Rydberg blockade on a 9×7 array, at detuning Δ = 0

63 atoms sit on a square grid of spacing 1:
  1  2  3  4  5  6  7
  8  9 10 11 12 13 14
 15 16 17 18 19 20 21
 22 23 24 25 26 27 28
 29 30 31 32 33 34 35
 36 37 38 39 40 41 42
 43 44 45 46 47 48 49
 50 51 52 53 54 55 56
 57 58 59 60 61 62 63
A radius of 1.2 blockades 110 pairs. No such pair may be doubly excited. In units of half the Rabi frequency, H = −Σ σˣᵢ − Δk on the allowed configurations, where k counts excited atoms and Δ = 0. Bound the lowest energy E₀.

Bounds, including those on Hψ/ψ, ⟨k⟩ and the cliques' levels, are rounded outwards (lower ones down, upper ones up). Widths come from the printed bounds.

Keeping the blockade only inside the cliques {1,2}, {3,10}, {4,5}, {6,7}, {8,15}, {9,16}, {11,12}, {13,20}, {14,21}, {17,18}, {19,26}, {22,29}, {23,30}, {24,25}, {27,34}, {28,35}, {31,38}, {32,33}, {36,37}, {39,40}, {41,42}, {43,50}, {44,51}, {45,52}, {46,53}, {47,54}, {48,49}, {55,62}, {56,63}, {57,58}, {59}, {60,61} enlarges the space, which can only lower the energy. Each clique is then a superatom whose drive grows as √size, with lowest level −√2 > −1.415 and −√1 = −1, so E₀ ≥ −31×1.415 − 1 = −44.865. Keeping it inside the larger parts {1…21}, {22…42} and {43…63}, with 10,897, 10,897 and 10,897 states, certified diagonalization gives E₀ ≥ −11.667 − 11.667 − 11.667 = −35.001.

Off-diagonal elements are ≤ 0, so E₀ ≥ min Hψ/ψ for any ψ > 0 (Barta). The N(k) configurations with k excitations leave at most F(k) atoms free to be excited. Take ψ = 0.71ᵏ. Then Hψ/ψ (last column) is lowest for an excited set that leaves the most free:
k | N | F | −k/0.71 − 0.71F ≥
0 | 1 | 63 | −44.73
1 | 63 | 60 | −44.01
2 | 1843 | 57 | −43.29
3 | 33,287 | 55 | −43.28
4 | 416,356 | 53 | −43.27
5 | 3,835,225 | 50 | −42.55
6 | 27,014,172 | 48 | −42.54
7 | 149,162,199 | 46 | −42.52
8 | 656,834,497 | 44 | −42.51
9 | 2,335,021,719 | 42 | −42.5
10 | 6,760,785,381 | 40 | −42.49
11 | 16,045,846,581 | 38 | −42.48
12 | 31,363,096,002 | 36 | −42.47
13 | 50,658,158,666 | 34 | −42.45
14 | 67,787,601,876 | 32 | −42.44
15 | 75,294,755,876 | 30 | −42.43
16 | 69,535,036,249 | 28 | −42.42
17 | 53,476,476,909 | 26 | −42.41
18 | 34,311,759,101 | 24 | −42.4
19 | 18,411,092,067 | 22 | −42.39
20 | 8,288,601,597 | 20 | −42.37
21 | 3,144,677,285 | 18 | −42.36
22 | 1,011,463,420 | 16 | −42.35
23 | 277,936,285 | 15 | −43.05
24 | 65,859,461 | 13 | −43.04
25 | 13,593,480 | 11 | −43.03
26 | 2,463,545 | 9 | −43.01
27 | 392,227 | 7 | −43
28 | 54,046 | 6 | −43.7
29 | 6196 | 4 | −43.69
30 | 549 | 2 | −43.68
31 | 33 | 1 | −44.38
32 | 1 | 0 | −45.08
So this ψ gives E₀ ≥ −45.08. From above, ψ = 0.6ᵏ weights the rows by N×0.36ᵏ, mostly k = 5 (1.7%), k = 6 (4.2%), k = 7 (8.4%), k = 8 (13.3%), k = 9 (17.1%), k = 10 (17.8%), k = 11 (15.2%), k = 12 (10.7%), k = 13 (6.2%), k = 14 (3.0%) and k = 15 (1.2%). The unrounded weights give ⟨k⟩ ≥ 9.784, so E₀ ≤ −(2/0.6)⟨k⟩ ≤ −32.61.

Now let ψ be any function of k. Barta gives E₀ ≥ −42.43 if every ratio r(k) = ψ(k+1)/ψ(k) has F(k)r(k) ≤ 42.43 − k/r(k−1). Rounding each down:
  r(0) = 42.43/63 → 0.6734
  r(1) = (42.43 − 1/0.6734)/60 → 0.6824
  r(2) = (42.43 − 2/0.6824)/57 → 0.6929
  r(3) = (42.43 − 3/0.6929)/55 → 0.6927
  then 0.6916, 0.704, 0.7064, 0.7069, 0.7071, 0.7071, 0.7071, 0.7071, 0.7072, 0.7072, 0.7073, 0.7074, 0.7075, 0.7077, 0.7081, 0.7089, 0.7108, 0.7158, 0.7309, 0.7307, 0.7372, 0.7743, 0.9834, 2.1391, 4.89, 9.1248, 19.5711, 40.846
and finally 42.43 − 32/40.846 ≈ 42 ≥ 0. This is a tridiagonal eigenproblem with squared off-diagonals (k+1)F(k) = 63, 120, 171, 220, 265, 300, 336, 368, 396, 420, 440, 456, 468, 476, 480, 480, 476, 468, 456, 440, 420, 396, 368, 360, 325, 286, 243, 196, 174, 120, 62, 32. Rayleigh's upper bound replaces F(k) by its mean (k+1)N(k+1)/N(k), giving 63, 117, 163, 200, 230, 254, 271, 282, 288, 290, 287, 281, 273, 262, 250, 236, 222, 208, 194, 180, 167, 156, 145, 136, 129, 123, 116, 108, 96.4, 79.7, 57.8, 31.0.

Barta's and Rayleigh's bounds, each optimized separately, with parameters counted after symmetry and widths relative to the 32.64 that driving provably gains:
  ψ(k), from the two tridiagonal eigenvalues (32 parameters, 0.3 s): [−42.43, −32.64], 30%
The larger parts do better from below, and narrow that to [−35.001, −32.64], 7.2%.

Elsewhere ψ(k) gives [−13.75, −12.90] at Δ = −4, [−83.17, −75.02] at Δ = 2 and [−641.60, −641.54] at Δ = 20. For large Δ the ends approach −32Δ − 32/Δ and −32Δ − 31.0/Δ.